Bounds on the magnetization curve of the spin-1 Heisenberg antiferromagnet on an eight-coordinated tetragonal net, J = (1, 1, 1)

Spins 1 sit on an infinite eight-coordinated tetragonal net. Its 3D cell has four sites (A1 to A4), and A2(0,−1,0) is A2 shifted by (0,−1,0) cells. Each cell's 16 bonds form three symmetry classes:
class 1, J₁ = 1: A1–A2(0,−1,0), A1–A2(−1,−1,−1), A3–A4(−1,0,0), A3–A4(0,0,1) (making chains)
class 2, J₂ = 1: A1–A2, A1–A2(−1,−1,0), A3–A4, A3–A4(0,1,1) (making chains)
class 3, J₃ = 1: A1–A3, A1–A3(−1,−1,−1), A1–A4, A1–A4(−1,0,0), A2–A3, A2–A3(0,0,−1), A2–A4, A2–A4(0,1,0) (making a connected net)
H = Σ J Sᵢ·Sⱼ − h Σ Sᶻᵢ counts each bond once, with ħ = 1. Bound the ground-state energy per site e at every h ≥ 0, and the field h* at which all spins become polarized.

Decimal bounds and ranges are rounded outwards (lower ends down, upper ends up). Gaps come from the rounded bounds.

Let c₁, c₂, c₃ be the mean of ⟨S·S⟩ over each class, and m that of ⟨Sᶻ⟩. Then e = c₁ + c₂ + 2c₃ − hm. A piece with total spin T has Tᶻ ≤ T, so any rising line under its levels, plotted against T, is an operator inequality in Tᶻ. Averaged over the piece's symmetry copies, it holds for these means in any state. S₁, S₂, … are a piece's spins as listed, and a sum of spins shares its letter with its quantum number.

The bond A1–A2(0,−1,0) has levels −2, −1, 1 at T = 0, 1, 2, so c₁ ≥ max[−2, 2m − 2, 4m − 3].
The bond A1–A2 likewise gives c₂ ≥ max[−2, 2m − 2, 4m − 3].
The bond A1–A3 likewise gives c₃ ≥ max[−2, 2m − 2, 4m − 3].
(a) On the tetrahedron {A1, A2, A3, A4}, T = S₁+S₂+S₃+S₄ gives S₁·S₂ + S₁·S₃ + S₁·S₄ + S₂·S₃ + S₂·S₄ + S₃·S₄ = (1/2)T(T+1) − 4. Its lowest level for each T is −4, −3, −1, 2, 6 at T = 0, 1, 2, 3, 4, and Tᶻ averages to 4m. So
  2c₂ + 4c₃ ≥ max[−4, 4m − 4, 8m − 5, 12m − 7, 16m − 10].
(b) On the 5-site piece {A1, A2(−1,−1,−1), A2, A3, A4}, K = S₃+S₄+S₅, L = S₂+K and T = S₁+L give 2S₁·L + S₃·S₄ + S₃·S₅ + S₄·S₅ = T(T+1) − L(L+1) + (1/2)K(K+1) − 5. Its lowest level for each T is −7, −8, −8, −7, 1, 11 at T = 0, 1, 2, 3, 4, 5, and Tᶻ averages to 5m. So
  2c₁ + 3c₂ + 6c₃ ≥ max[−8, 5m − 10, 40m − 31, 50m − 39].

Minimizing e under these, with c₁ ≤ 1, c₂ ≤ 1, c₃ ≤ 1 and |m| ≤ 1, gives a broken line:
h | optimal c₁, c₂, c₃ | optimal m | e ≥
0 to 2/3 | −2, 1, −7/6 | 0 | −10/3
2/3 to 4 | −8/5, 1, −13/10 | 1/5 | −16/5 − (1/5)h
4 to 6 | −3/2, 1, −5/4 | 1/4 | −3 − (1/4)h
6 to 10 | −1, 1, −3/4 | 1/2 | −3/2 − (1/2)h
10 to 12 | 0, 1, 0 | 3/4 | 1 − (3/4)h
above 12 | 1, 1, 1 | 1 | 4 − h
As e is concave in h, and its slope is at least −1, only the corners need proof, each by a positive combination of the inequalities. For example:
  h = 0: e = (1/3)c₁ + (1/3)(2c₁ + 3c₂ + 6c₃) ≥ −2/3 − 8/3 = −10/3
  h = 6: e = (c₁ − 2m) + (c₂ + 2c₃ − 4m) ≥ −2 − 5/2 = −9/2
  h = 12: e = (c₁ − 4m) + (c₂ + 2c₃ − 8m) ≥ −3 − 5 = −8

Trial states give upper bounds. In the cone state the spins have azimuth 0° at A1, 180° at A2, 0° at A3, 180° at A4 in every cell, and one polar angle θ. So e ≤ −2 sin²θ + 4 cos²θ − h cos θ, which is least at cos θ = (1/12)h, up to 1.
State 1 has A1 and A3 down and the rest up: c₁ = −1, c₂ = −1, c₃ = 0 and m = 0, so e ≤ −2.
State 2 has all spins up: c₁ = 1, c₂ = 1, c₃ = 1 and m = 1, so e ≤ 4 − h.

The pieces are added one at a time below. Gaps are relative to 2.000, the size of the trial energy at h = 0. The last column is what the inequalities allow once e is at most the trial energy, before that is rounded.
h | e ≥ from bonds | with (a) | with (b) | e ≤ | gap | m over its saturated value
0 | −8.000 | −4.000 | −3.334 | −2.000 (state 1) | 67% | ≤ 0.42
2 | −8.000 | −4.000 | −3.600 | −2.166 (cone) | 72% | ≤ 0.55
4 | −8.000 | −4.000 | −4.000 | −2.666 (cone) | 67% | ≤ 0.64
6 | −8.000 | −4.500 | −4.500 | −3.500 (cone) | 50% | 0.03 to 0.75
8 | −8.000 | −5.500 | −5.500 | −4.666 (cone) | 42% | 0.18 to 0.84
10 | −9.000 | −6.500 | −6.500 | −6.166 (cone) | 17% | 0.41 to 0.92

Above h = 12 the lower bound equals the polarized state's energy, so h* ≤ 12. The cone is lower than that state up to h = 12. So h* = 12 exactly.